Conditions for an energy difference from 2-RDM bounds: 8 electrons in 6 orbitals of CrFH₅

CrFH₅, octahedral at the metal. Its heavy atoms lie along z. Bond lengths in Å: Cr–H3, Cr–H4, Cr–H5, Cr–H6, Cr–H7 1.65. We keep 8 electrons in 6 delocalized RHF/def2-SVP orbitals, named by their main parts, and freeze the other 30. Filled in the mean field: 1 = dxy(Cr), 2 = [s(Cr) + s(H3) + s(H5) + s(H7)] + [s(H4) − s(H5)] + [s(H6) − s(H7)], 3 = [s(Cr) + s(H3) + s(H5) + s(H7)] − [s(H4) − s(H5)] − [s(H6) − s(H7)], 4 = [s(H4) − s(H5)] − [s(H6) − s(H7)]. Empty: 5 = σ*(Cr–H3), 6 = dxy(Cr) − s(H4) − s(H5) + s(H6) + s(H7).

H = Σ h_pq E_pq + ½ Σ (pq|rs)(E_pq E_rs − δ_qr E_ps), where E_pq = a_p†a_q + b_p†b_q, and a and b annihilate up and down electrons. Our bounds are for this finite model, defined by these rounded integrals, with h_pq = h_qp, (pq|rs) = (qp|rs) = (rs|pq) and all others zero. Repulsion integrals under 2 were replaced by their mean field. All energies are in millihartree.
h11 = −3307, h22 = −2621, h33 = −2441, h44 = −2438, h55 = −2452, h66 = −2329, h14 = −2, h16 = −361, h23 = 2, h25 = −4, h35 = −21, h46 = 4
(11|11) = 645, (11|22) = 334, (11|33) = 340, (11|44) = 339, (11|55) = 403, (11|66) = 407, (22|22) = 337, (22|33) = 288, (22|44) = 288, (22|55) = 338, (22|66) = 289, (33|33) = 312, (33|44) = 304, (33|55) = 284, (33|66) = 320, (44|44) = 312, (44|55) = 283, (44|66) = 320, (55|55) = 394, (55|66) = 310, (66|66) = 358
(12|12) = 16, (13|13) = 34, (14|14) = 34, (15|15) = 14, (16|16) = 99, (23|23) = 67, (24|24) = 67, (25|25) = 66, (26|26) = 32, (34|34) = 65, (35|35) = 30, (36|36) = 81, (45|45) = 30, (46|46) = 82, (56|56) = 37
(11|16) = 170, (11|25) = 17, (11|35) = 9, (22|16) = 23, (22|25) = −41, (33|14) = 2, (33|16) = 8, (33|23) = −4, (33|25) = 24, (33|46) = −3, (44|16) = 8, (44|25) = 24, (55|16) = 67, (55|23) = 3, (55|25) = −49, (55|35) = 2, (66|16) = 38, (66|25) = 35, (66|35) = 3
(12|15) = 7, (12|26) = −19, (12|34) = −30, (12|56) = −20, (13|24) = −45, (13|34) = 2, (13|36) = −47, (13|45) = −28, (14|23) = −45, (14|35) = −28, (14|46) = −47, (15|26) = −13, (15|34) = −17, (15|56) = −9, (16|25) = −10, (16|35) = 4, (23|25) = −4, (23|35) = 39, (23|46) = 67, (24|34) = −2, (24|36) = 67, (24|45) = 40, (25|35) = 2, (26|34) = 44, (26|56) = 33, (34|36) = −3, (34|56) = 46, (35|46) = 49, (36|45) = 49

Let Δ be the energy of the lowest doublet with 7 electrons less that of the lowest singlet with 8, which is an ionization energy within these orbitals. The difference of two lower bounds only estimates Δ. A rigorous window takes each lower bound against the other state's upper bound, so its width is the sum of the two gaps. Which conditions narrow it? The variational 2-RDM (two-electron reduced density matrix) lower bound, or bootstrap, is a semidefinite program. Its unknowns are the one- and two-body moments (expectation values), and it minimizes ⟨H⟩ under conditions that the true state meets. The moments that it finds, the minimizer, need not be those of any state. They can be taken real, and averaged over spin rotations and the changes of orbitals' signs that leave H unchanged. For an open shell, averaging over rotations makes the program smaller but the bound weaker. We start with the sum rules ⟨N⟩ = 8, ⟨E_pq N⟩ = 8⟨E_pq⟩ and ⟨S²⟩ = 0 for the singlet, or ⟨N⟩ = 7, ⟨E_pq N⟩ = 7⟨E_pq⟩ and ⟨S²⟩ = ¾ for the doublet, and with ⟨O†O⟩ ≥ 0 for every O that removes two electrons (the P condition), adds two (Q) or moves one (G). At each step we try further conditions, going on to larger ones, up to a limit, if none gains much. We shortlist them by their results, and from that list keep for both states the cheapest that narrows the window at least nine tenths as much as the best. Where a cost differs between the states we give the larger.

For orbital 1, say, n1 = E11, m1 = 2 − n1, q1 = n1 − 1, S1 is its spin, and z1, s1 and d1 project on zero, single and double occupation. Numbers are computed in floating point unless they are called proved. Proved bounds are rounded outwards. Unproved energies and gains can be off by 1 in their last digit, as we round them so that they add up. Working uses the printed numbers, an expectation value given without working uses the unrounded moments, and a 0 may be a small number rounded.

The upper bounds come from trial states. Their main configurations are given as the number of electrons in each orbital, with their weights rounded down.
With 8 electrons, the lowest singlet eigenvector is at −13060.734, with 222200 90.8%, 221111 3.7%, 222002 1.7%, 220202 1.7%, 202220 0.53%, 022202 0.51%.
With 7 electrons, the lowest doublet eigenvector is at −12645.758, with 222100 86.1%, 211201 3.0%, 220102 2.8%, 221011 2.5%, 212110 1.6%, 122101 1.0%.
They put Δ at 414.976.

Step 1. P, Q and G leave gaps of 3.874 and 33.417. So the difference of the two lower bounds has an error of −29.543, and the window on Δ has width 37.291.

We look at the singlet. We show a few of the moments, rounded, in units of 10⁻⁴. We mostly pick ones that differ a lot from the trial state's, or that a test below depends on.
moment | meaning | trial state | minimizer
m1n5 | holes in dxy(Cr) times electrons in σ*(Cr–H3) | 11 | 319
m2n6 | holes in orbital 2 times electrons in orbital 6 | 22 | 274
n5n6 | electrons in σ*(Cr–H3) times electrons in orbital 6 | 426 | 810
S3·S4 | spin correlation of orbital 3 and orbital 4 | −281 | −336
S4·S5 | spin correlation of orbital 4 and σ*(Cr–H3) | −1 | −36
E61² | a pair from dxy(Cr) to orbital 6 | −1387 | −1699
E63E54 | electrons from orbital 3 to orbital 6 and from orbital 4 to σ*(Cr–H3) | −1889 | −2067
Against the trial state, the minimizer changes the terms of H that move no electrons by +7.20. Among the others, it saves most on moving two electrons from orbitals 3 and 4 to σ*(Cr–H3) and orbital 6 (−3.29), then a pair from dxy(Cr) to orbital 6 (−3.09), then an electron from orbital 2 to σ*(Cr–H3) (−1.91).
With K = n5 + n6 electrons excited, ⟨K(K − 1)⟩/⟨K⟩ would be 1 for double excitations alone. It is 1.04 in the trial state and 1.38 in the minimizer, whose excitations come in larger bunches.

To find the numbered tests, we scan thousands of simple inequalities at the minimizer, and pick a few that it breaks, favouring short ones with a large estimated gain.

(1) An odd number of electrons in σ*(Cr–H3) leaves a net spin. With Y = n5 − 1 and T = 2 S3 + 2 S4 + S5, Y + 2Tz is odd, so its square is at least 1, and averaging over rotations gives 3Y² + 4T² ≥ 3.
⟨Y²⟩ = ⟨1 − n5 + 2 d5⟩ = 10000 − 832 + 2(180) = 9528
⟨T²⟩ = ⟨3 s3 + 3 s4 + ¾ s5 + 8 S3·S4 + 4 S3·S5 + 4 S4·S5⟩ = 3(475) + 3(467) + ¾(471) + 8(−336) + 4(−25) + 4(−36) ≈ 247
⟨3Y² + 4T² − 3⟩ = 3(9528) + 4(247) − 30000 = −428, which is impossible. The trial state gives 4.2.

We look at the doublet. The unit is now 10⁻³.
moment | meaning | trial state | minimizer
m3 | holes in orbital 3 | 129 | 528
q4 | excess electrons in orbital 4 | 10 | 397
z2 | orbital 2 empty | 12 | 39
m1m3 | holes in dxy(Cr) times holes in orbital 3 | 5 | 42
E32E64 | electrons from orbital 2 to orbital 3 and from orbital 4 to orbital 6 | −10 | −113
Against the trial state, the minimizer changes the terms of H that move no electrons by +18.70. Among the others, it saves most on moving two electrons from orbitals 2 and 4 to orbitals 3 and 6 (−18.10), then a pair from orbital 4 to orbital 6 (−17.36), then a pair from orbital 2 to σ*(Cr–H3) (−12.94).

(2) The spin of orbital 2 can't pair fully with orbitals 3 and 4 at once. They have spin j ≤ 1, and its product with a spin ½ is at least −(j + 1)/2. So S2·(S3 + S4) ≥ −s2.
⟨s2 + S2·S3 + S2·S4⟩ = 14 + (−18) + (−14) = −18, which is impossible. The trial state gives 20.8.

(3) An orbital that is empty or doubly occupied acts as a spin ½ (Anderson's pseudospin), which adding a pair flips. W = ¼[(n1 − 1)(n3 − 1) + (E13² + E31²)] is a product of the pseudospins of dxy(Cr) and orbital 3. It is ¼ or −¾ if neither is singly occupied, and otherwise 0. So W ≤ ¼(1 − s3).
⟨¼(1 − s3) − W⟩ = ⟨¼ m1 + ½ z3 − ¼ m1m3 − ½ E31²⟩ = ¼(44) + ½(16) − ¼(42) − ½(30) = −6.5, which is impossible. The trial state gives 9.9.

Erdahl's T1 condition is ⟨O†O + OO†⟩ ≥ 0 for any sum O of products of three annihilators. The three-body terms cancel. T2 is like T1, but for products of a creator followed by two annihilators. Braces limit O to some orbitals. Three sets in braces give the orbitals for each of O's three factors. Doublet or quartet limits O to that spin.
A condition's cost is its number of Lagrange multipliers: one for an equation or inequality, and r(r + 1)/2 for each spin block with r rows, which makes 2034 for P, Q and G. Its gain is the rise in the bound when we add it and solve again.
To search for good orbitals for a type of condition, we estimate the gains of many choices for one state, solve with up to three of the most promising, and list the best for that state. Other candidates may just take the orbitals of a numbered test. In all we solve with 16 conditions, and list 9.
condition | cost | singlet's gain | doublet's gain | error | width
(1) alone | 1 | 0.104 | 0.000 | −29.647 | 37.187
(3) for every choice of orbitals | 30 | 0.016 | 0.474 | −29.085 | 36.801
T2 on {5,6} | 39 | 0.000 | 0.054 | −29.489 | 37.237
(1) for every choice of orbitals | 60 | 0.104 | 0.003 | −29.644 | 37.184
(2) for every choice of orbitals | 60 | 0.024 | 0.496 | −29.071 | 36.771
quartet T2 on {5,6}†{3,5,6}{4,5,6} | 78 | 0.087 | 3.110 | −26.520 | 34.094
T1 on {1}{4,6}{2,3,5} | 99 | 0.360 | 2.441 | −27.462 | 34.490
T1 on {3,4,5,6} | 220 | 0.000 | 6.752 | −22.791 | 30.539
T1 on {3,4}{2,3,4}{4,5,6} | 259 | 0.000 | 8.221 | −21.322 | 29.070
We keep T1 on {3,4}{2,3,4}{4,5,6}, and the gaps become 3.874 and 25.196.

Step 2. The doublet has the larger gap.
moment | meaning | trial state | minimizer
q4 | excess electrons in orbital 4 | 10 | 402
s4 | orbital 4 singly occupied | 935 | 531
m2n5 | holes in orbital 2 times electrons in σ*(Cr–H3) | 61 | 151
S4·S5 | spin correlation of orbital 4 and σ*(Cr–H3) | −11 | 8
E32E64 | electrons from orbital 2 to orbital 3 and from orbital 4 to orbital 6 | −10 | −86

The negative eigenvalues of the whole T1 matrix, over spin orbitals, add up to −466 in those units, with most weight on products of the orbitals 256 (11%), 245 (9%), 235 (9%) and 346 (8%). Those of T2 add up to −2168, led by 6†36 (4%), 6†46 (4%), 3†25 (4%) and 6†26 (3%).

(4) This tests the amplitude for moving two electrons from orbital 3 and σ*(Cr–H3) to orbitals 4 and 6 with the T2 operators u = E45a2, v = E31a5 and w = E36a2, writing (u,v) for ⟨u†v + vu†⟩.
(u,u) = ⟨½ m2 + ½ n5 + ½ m2q4 − ½ m2n5 − ½ q4n5 − 2 S4·S5⟩ = ½(83) + ½(115) + ½(−7) − ½(151) − ½(5) − 2(8) = 1.5
(v,v) = ⟨m1 − ½ m1m3 − ½ m1n5 + ½ m3n5 − 2 S1·S3⟩ = 47 − ½(44) − ½(69) + ½(112) − 2(−1) = 48.5
(w,w) = ⟨m2 − ½ m2m3 − ½ m2n6 + ½ m3n6 − 2 S3·S6⟩ = 83 − ½(96) − ½(130) + ½(174) − 2(−6) = 69
(u,v) = ⟨−½ E42E13⟩ = −½(−35) = 17.5
(u,w) = ⟨E63E45⟩ = 43
(v,w) = ⟨½ E61E25⟩ = ½(−15) = −7.5
For O = 2u − v − w, (O,O) = 4(1.5) + 48.5 + 69 − 4(17.5) − 4(43) + 2(−7.5) = −133.5, which is impossible. The trial state gives 398.

(5) An odd number of electrons in orbitals 1, 2, 5 and 6 leaves a net spin. With Y = m1 + m2 − n5 − n6 + 1 and T = S1 − S2 + S5 + S6, Y + 2Tz is odd, so 3Y² + 4T² ≥ 3.
⟨Y²⟩ = ⟨1 + 3 m1 + 3 m2 − n5 − n6 + 2 z1 + 2 z2 + 2 d5 + 2 d6 + 2 m1m2 − 2 m1n5 − 2 m1n6 − 2 m2n5 − 2 m2n6 + 2 n5n6⟩ = 1000 + 3(47) + 3(83) − 115 − 146 + 2(16) + 2(33) + 2(35) + 2(63) + 2(29) − 2(69) − 2(80) − 2(151) − 2(130) + 2(142) = 905
⟨T²⟩ = ⟨¾ s1 + ¾ s2 + ¾ s5 + ¾ s6 − 2 S1·S2 + 2 S1·S5 + 2 S1·S6 − 2 S2·S5 − 2 S2·S6 + 2 S5·S6⟩ = ¾(14) + ¾(16) + ¾(46) + ¾(21) − 2(4) + 2(1) + 2(−4) − 2(2) − 2(2) + 2(−19) = 12.75
⟨3Y² + 4T² − 3⟩ = 3(905) + 4(12.75) − 3000 = −234, which is impossible. The trial state gives 400. Mixing in 234/634 ≈ 37% of the trial state would repair it, so alone it can close at most that much of the gap.

T2′ extends T2 by letting each of its two squares add its own single annihilators, on any of the same orbitals, to O. We can ask that a few orbitals have a positive reduced density matrix, with only the electron numbers and spins that the other orbitals can complete. Its higher moments are new unknowns, shared with any other condition on those orbitals.
We solve with 35 conditions, and list 10. From a long list like this one we also drop some at random, but never the best of all for that state.
condition | cost | singlet's gain | doublet's gain | error | width
(5) alone | 1 | 0.000 | 0.269 | −21.053 | 28.801
(4) with any coefficients | 6 | 0.000 | 0.339 | −20.983 | 28.731
T2 on {5,6} | 39 | 0.000 | 0.034 | −21.288 | 29.036
density matrix of {2,5,6} | 104 | 1.219 | 2.085 | −20.456 | 25.766
T1 on {1,2,5,6} | 220 | 0.020 | 1.032 | −20.310 | 28.018
quartet T2 on {1,2,6}†{1,3,4,6}{2,3,4,6} | 465 | 0.107 | 0.783 | −20.646 | 28.180
density matrix of {1,2,5,6} | 846 | 2.913 | 6.777 | −17.458 | 19.380
T1 on {2,3,4,5,6} | 875 | 0.304 | 4.100 | −17.526 | 24.666
T1 on {3,4,5,6}{3,4,5,6}{1,2,4,5,6} | 1514 | 0.518 | 7.610 | −14.230 | 20.942
T2′ on {2,3,4,6}†{4,5}{3,5,6} | 1695 | 0.468 | 3.291 | −18.499 | 25.311
We keep the density matrix of {1,2,5,6}, and the gaps become 0.961 and 18.419.

Step 3. The doublet has the larger gap.
moment | meaning | trial state | minimizer
m3 | holes in orbital 3 | 129 | 503
q4 | excess electrons in orbital 4 | 10 | 384
s4 | orbital 4 singly occupied | 935 | 547
E64² | a pair from orbital 4 to orbital 6 | −2 | −198
E62E34 | electrons from orbital 2 to orbital 6 and from orbital 4 to orbital 3 | 6 | −76

We solve with 7 conditions, and list 4.
condition | cost | singlet's gain | doublet's gain | error | width
T2 on {5,6}†{2,3,6}{3,4,6} | 484 | 0.000 | 0.273 | −17.185 | 19.107
T1 on {2,3,4,5,6} | 875 | 0.074 | 2.948 | −14.584 | 16.358
T1 on {3,4,5,6}{3,4,5,6}{1,2,4,5,6} | 1514 | 0.020 | 5.028 | −12.450 | 14.332
quartet T2 on {1,2,5,6}†{1,3,4,5,6}{2,3,4,5,6} | 1830 | 0.140 | 1.701 | −15.897 | 17.539
We keep T1 on {3,4,5,6}{3,4,5,6}{1,2,4,5,6}, and the gaps become 0.941 and 13.391.

Step 4. The doublet has the larger gap.
moment | meaning | trial state | minimizer
m3 | holes in orbital 3 | 129 | 529
q4 | excess electrons in orbital 4 | 10 | 400
s4 | orbital 4 singly occupied | 935 | 550
E64² | a pair from orbital 4 to orbital 6 | −2 | −167
E62E34 | electrons from orbital 2 to orbital 6 and from orbital 4 to orbital 3 | 6 | −78

We solve with 14 conditions, and list 7.
condition | cost | singlet's gain | doublet's gain | error | width
T1 on {1}{2,3,4,5,6}{2,3,4,5,6} | 380 | 0.000 | 0.182 | −12.268 | 14.150
T2 on {1,2,3} | 423 | 0.000 | 0.000 | −12.450 | 14.332
T1 on {2,3,4,5,6} | 875 | 0.074 | 0.111 | −12.413 | 14.147
quartet T2 on {1,2,5,6}†{1,3,4,5,6}{2,3,4,5,6} | 1830 | 0.133 | 0.487 | −12.096 | 13.712
all of T1 | 2695 | 0.220 | 1.763 | −10.907 | 12.349
T2 on {1,2,5,6}†{3,4}{1,2,3,4,5,6} | 3906 | 0.068 | 1.403 | −11.115 | 12.861
T2′ on {1,2,3,4,5}†{3,4,5,6}{2,3,4,5,6} | 10053 | 0.532 | 3.308 | −9.674 | 10.492
We keep T2′ on {1,2,3,4,5}†{3,4,5,6}{2,3,4,5,6}, and the gaps become 0.409 and 10.083.

Step 5. The doublet has the larger gap. The unit is now 10⁻⁴.
moment | meaning | trial state | minimizer
m3 | holes in orbital 3 | 1293 | 4967
q4 | excess electrons in orbital 4 | 99 | 4064
s4 | orbital 4 singly occupied | 9345 | 5422
E64² | a pair from orbital 4 to orbital 6 | −19 | −1782
E62E34 | electrons from orbital 2 to orbital 6 and from orbital 4 to orbital 3 | 59 | −702

We solve with 4 conditions, and list 3.
condition | cost | singlet's gain | doublet's gain | error | width
density matrix of {3,4,5,6} | 846 | 0.044 | 2.213 | −7.505 | 8.235
all of T1 | 2695 | 0.111 | 1.117 | −8.668 | 9.264
T2 on {3,4,5,6}†{1,3,5,6}{2,4,5,6} | 7706 | 0.002 | 0.593 | −9.083 | 9.897
We keep the density matrix of {3,4,5,6}, and the gaps become 0.365 and 7.870.

In one more step we find no promising test that differs much from the earlier ones. We solve with 4 conditions, but the one that we would keep narrows the window by only 10%. We stop without it.

For comparison, P, Q and G would leave 2.635 and 13.677 with all of T1 at a cost of 2695, or 0.113 and 5.836 with all of T2′ at a cost of 30201.

For the member of the multiplet with Sz = S, which S₊ annihilates, instead of the average over rotations, P, Q and G alone would cost 5772 and leave an energy gap of 18.892 for the doublet.

For the conditions that we kept, the Lagrange multipliers write H as a constant plus terms with nonnegative expectation values (a sum-of-squares certificate, too long to print). Rounding them and the trial states, checking in exact arithmetic and rounding the result outwards proves −13061.100 ≤ E(singlet) ≤ −13060.734 and −12653.629 ≤ E(doublet) ≤ −12645.758.
So 407.105 ≤ Δ ≤ 415.342.